Seven quantum particles joined as a 4-clique with a tail of three: bounds from springs

Seven distinguishable particles of mass 1 move in the two-dimensional continuum at zero total momentum. They are bonded along 12, 13, 14, 23, 24, 34, 45, 56, 67, and H = Σpᵢ²/2mᵢ + Σ_bonds v(r), with ħ = 1. Bound the ground-state energy E for v = −1/r and v = r.

Bounds are rounded outwards (lower ones down, upper ones up), and the constants in their formulas in the safe direction; error margins can move even an exact value by one in its last digit. Percentages come from the printed numbers.

If the kinetic energy is at least Σap², with each p conjugate to its bond, then E is at least the sum of the lowest levels e(a) of ap² + v. The naive split divides each particle's 1/2m equally among its bonds. Any springs kr²/2 on the bonds give a split that wastes nothing: if their ground state has ⟨r²⟩ = D on a bond, then a = kD²/2 and p = Σₗ⟨rₗ·r⟩pₗ/⟨r²⟩ (optimized Hall–Post). In the tables D, a and e are rounded down in turn, and sums count each bond of a row. For k = 1 the normal modes' z = ω² solve (z − 4)²(z⁴ − 10z³ + 31z² − 32z + 7) = 0, and are 0.296, 1.49, 3.12, 4, 4, 5.10, so Σω = ΣD ≈ 9.79.
bonds | naive a | D | a
12, 13, 23 | 1/6 + 1/6 = 1/3 | 0.999999 | 0.499999
14, 24, 34 | 1/6 + 1/8 = 7/24 | 0.972553 | 0.472929
45 | 1/8 + 1/4 = 3/8 | 1.223775 | 0.748812
56 | 1/4 + 1/4 = 1/2 | 1.288719 | 0.830398
67 | 1/4 + 1/2 = 3/4 | 1.357586 | 0.921519

For v = −1/r, scaling gives e(a) = −1/a. The best springs obey k ∝ 1/D^(3/2), solved by iteration (0.04 s) and rounded.
bond | naive e | e at k = 1 | tuned k | D | a | e
12 (×3) | −3.000 | −2.001 | 0.97 | 1.0114 | 0.4961 | −2.016
14 (×3) | −3.429 | −2.115 | 1 | 0.9913 | 0.4913 | −2.036
45 | −2.667 | −1.336 | 0.34 | 2.0389 | 0.7067 | −1.416
56 | −2.000 | −1.205 | 0.22 | 2.7191 | 0.8132 | −1.230
67 | −1.334 | −1.086 | 0.16 | 3.3607 | 0.9035 | −1.107
Summing over bonds gives E ≥ −25.288 (naive), −15.975 (k = 1) and −15.909 (tuned k). Parabolas α + 1.05 kr²/2 that touch v lie above it, so envelope theory gives Σα + Σω ≤ −11.913 + 7.747 × √1.05, and E ≤ −3.974. A Gaussian with variances sD has ⟨H⟩ ≤ 1.9367/s − 9.8363/√s, so E ≤ −12.489 at s = 0.155. Write it as exp(−ρ²/4s). Any function of this hyperradius ρ sees at most −0.64557∇² − 31.891/ρ in 12 dimensions, the operator that reproduces those terms, so E ≤ −13.019.
Thus −15.909 ≤ E ≤ −13.019. Relative to the best upper bound, the three splits fall short by 94%, 23% and 22%, and the envelope misses by 69%. Tuning the springs closes 2% of the gap left at k = 1.

For v = r, scaling gives e(a) ≥ 1.73721 a^(1/3). The best springs obey k ∝ 1/√D, solved by iteration (0.07 s) and rounded.
bond | naive e | e at k = 1 | tuned k | D | a | e
12 (×3) | 1.204 | 1.37882 | 0.99 | 1.003771 | 0.498740 | 1.37766
14 (×3) | 1.152 | 1.35347 | 1 | 0.976493 | 0.476769 | 1.35713
45 | 1.252 | 1.57752 | 0.86 | 1.313080 | 0.741397 | 1.57230
56 | 1.378 | 1.63285 | 0.83 | 1.413545 | 0.829215 | 1.63207
67 | 1.578 | 1.69052 | 0.8 | 1.516266 | 0.919625 | 1.68936
Summing over bonds gives E ≥ 11.276 (naive), 13.09776 (k = 1) and 13.09810 (tuned k). Parabolas α + 1.02 kr²/2 that touch v lie above it, so envelope theory gives Σα + Σω ≤ 4.730 + 9.427 × √1.02, and E ≤ 14.251. A Gaussian with variances sD has ⟨H⟩ ≤ 2.35655/s + 11.9521 √s, so E ≤ 13.147 at s = 0.538. Functions of its hyperradius see at most −0.785517∇² + 3.52283 ρ in 12 dimensions, so E ≤ 13.135.
Thus 13.09810 ≤ E ≤ 13.135. Relative to the best upper bound, the three splits fall short by 14%, 0.28% and 0.28%, and the envelope misses by 8.5%. Tuning the springs closes under 1% of the gap left at k = 1.